A waveguide of width 5 with two bulges

x | 0 | 2 | 5 | 7 | 11 | 12 | 18 | 19 | 21
ceiling | 5 | 6 | 4 | 4 | 4 | 4 | 8 | 9 | 7
floor | 0 | −1 | 0 | 1 | 1 | 0 | 1 | 2 | 2

Two hard walls run straight between these heights, and level beyond them. Bound the eigenvalues λₙ of −∇² below the continuum.

Bounds are rounded outwards (lower ones down, upper ones up), and all levels with the potential V are rounded down. Gaps and percentages come from the printed numbers, and those over 300% keep two significant digits.

The continuum's edge is π²/25 = 0.3947842. A cross-section of width w costs at least V = π²/w², so the lowest level of −f″ + Vf is a lower bound. Trial states f(x) times the local transverse ground state instead see W = V + (π²(a² + ab + b²)/3 + (a − b)²/4)/w², where a and b are the floor's and ceiling's slopes. So every level of −f″ + Wf is an upper bound (Born–Huang).

x | w | a, b | Ww²
0 to 2 | 5 to 7 | −1/2, 1/2 | 13π²/12 + 1/4 = 10.94
2 to 5 | 7 to 4 | 1/3, −2/3 | 10π²/9 + 1/4 = 11.22
5 to 7 | 4 to 3 | 1/2, 0 | 13π²/12 + 1/16 = 10.75
7 to 11 | 3 | 0, 0 | π² = 9.870
11 to 12 | 3 to 4 | −1, 0 | 4π²/3 + 1/4 = 13.41
12 to 18 | 4 to 7 | 1/6, 2/3 | 43π²/36 + 1/16 = 11.85
18 to 19 | 7 | 1, 1 | 2π² = 19.74
19 to 21 | 7 to 5 | 0, −1 | 4π²/3 + 1/4 = 13.41

At the energy edge − κ², the solution that decays on the left starts with f′/f = κ. By Sturm, a level lies lower exactly if f has a node or ends with f′/f < −κ. In unit steps, integrate with each step's least V at κ = 0.31, and with its largest W at κ = 0. The integration carries unrounded values.

to x | w there | least V | f′/f | largest W | f′/f
1 | 6 | 0.274 | 0.217 | 0.438 | 0.042
2 | 7 | 0.201 | 0.095 | 0.304 | −0.049
3 | 6 | 0.201 | −0.005 | 0.312 | −0.142
4 | 5 | 0.274 | −0.030 | 0.449 | −0.104
5 | 4 | 0.395 | 0.065 | 0.701 | 0.193
6 | 7/2 | 0.617 | 0.334 | 0.878 | 0.523
7 | 3 | 0.806 | 0.598 | 1.195 | 0.820
8 | 3 | 1.097 | 0.836 | 1.097 | 0.834
9 | 3 | 1.097 | 0.883 | 1.097 | 0.837
10 | 3 | 1.097 | 0.892 | 1.097 | 0.838
11 | 3 | 1.097 | 0.893 | 1.097 | 0.838
12 | 4 | 0.617 | 0.653 | 1.490 | 1.018
13 | 9/2 | 0.487 | 0.514 | 0.741 | 0.694
14 | 5 | 0.395 | 0.405 | 0.585 | 0.528
15 | 11/2 | 0.326 | 0.309 | 0.474 | 0.400
16 | 6 | 0.274 | 0.217 | 0.392 | 0.283
17 | 13/2 | 0.234 | 0.123 | 0.329 | 0.168
18 | 7 | 0.201 | 0.020 | 0.281 | 0.042
19 | 7 | 0.201 | −0.079 | 0.403 | 0.048
20 | 6 | 0.201 | −0.196 | 0.372 | 0.024
21 | 5 | 0.274 | −0.275 | 0.536 | 0.156

The first ends above −0.31 with no node, so no level is below 0.2986. The second fails to show binding. These and finer steps give these levels, where with V only the first is a bound:

step | levels with V | with W
1 | 0.3013, 0.3528 | unbound
1/4 | 0.3151, 0.3730 | 0.3947703
1/32 | 0.3196, 0.3790 | 0.39279, 0.39374

Cutting off a lead 1.5 widths down with a Robin wall of coefficient κ leaves a tail that costs at least its threshold minus κ². So λₙ is at least the smaller of that and the cut region's n-th level, which finite elements bound by Lehmann–Goerisch. The same functions, with tails that decay at the rate κ, give upper bounds. Binding is the edge minus the upper bound.

n | κ | lower | upper | binding/edge | gap/binding
1 | 0.1805 | 0.362152 | 0.362162 | 8.26% | 0.031%
2 | 0.06849 | 0.390089 | 0.390092 | 1.19% | 0.064%

Neumann cuts at x = 0 and 21 leave level 3 at or above 0.5837, so exactly two levels lie below the edge. Of the binding energies of the first two, in steps of 1/32, V gives 230% and 340%, and W gives 6% and 22%.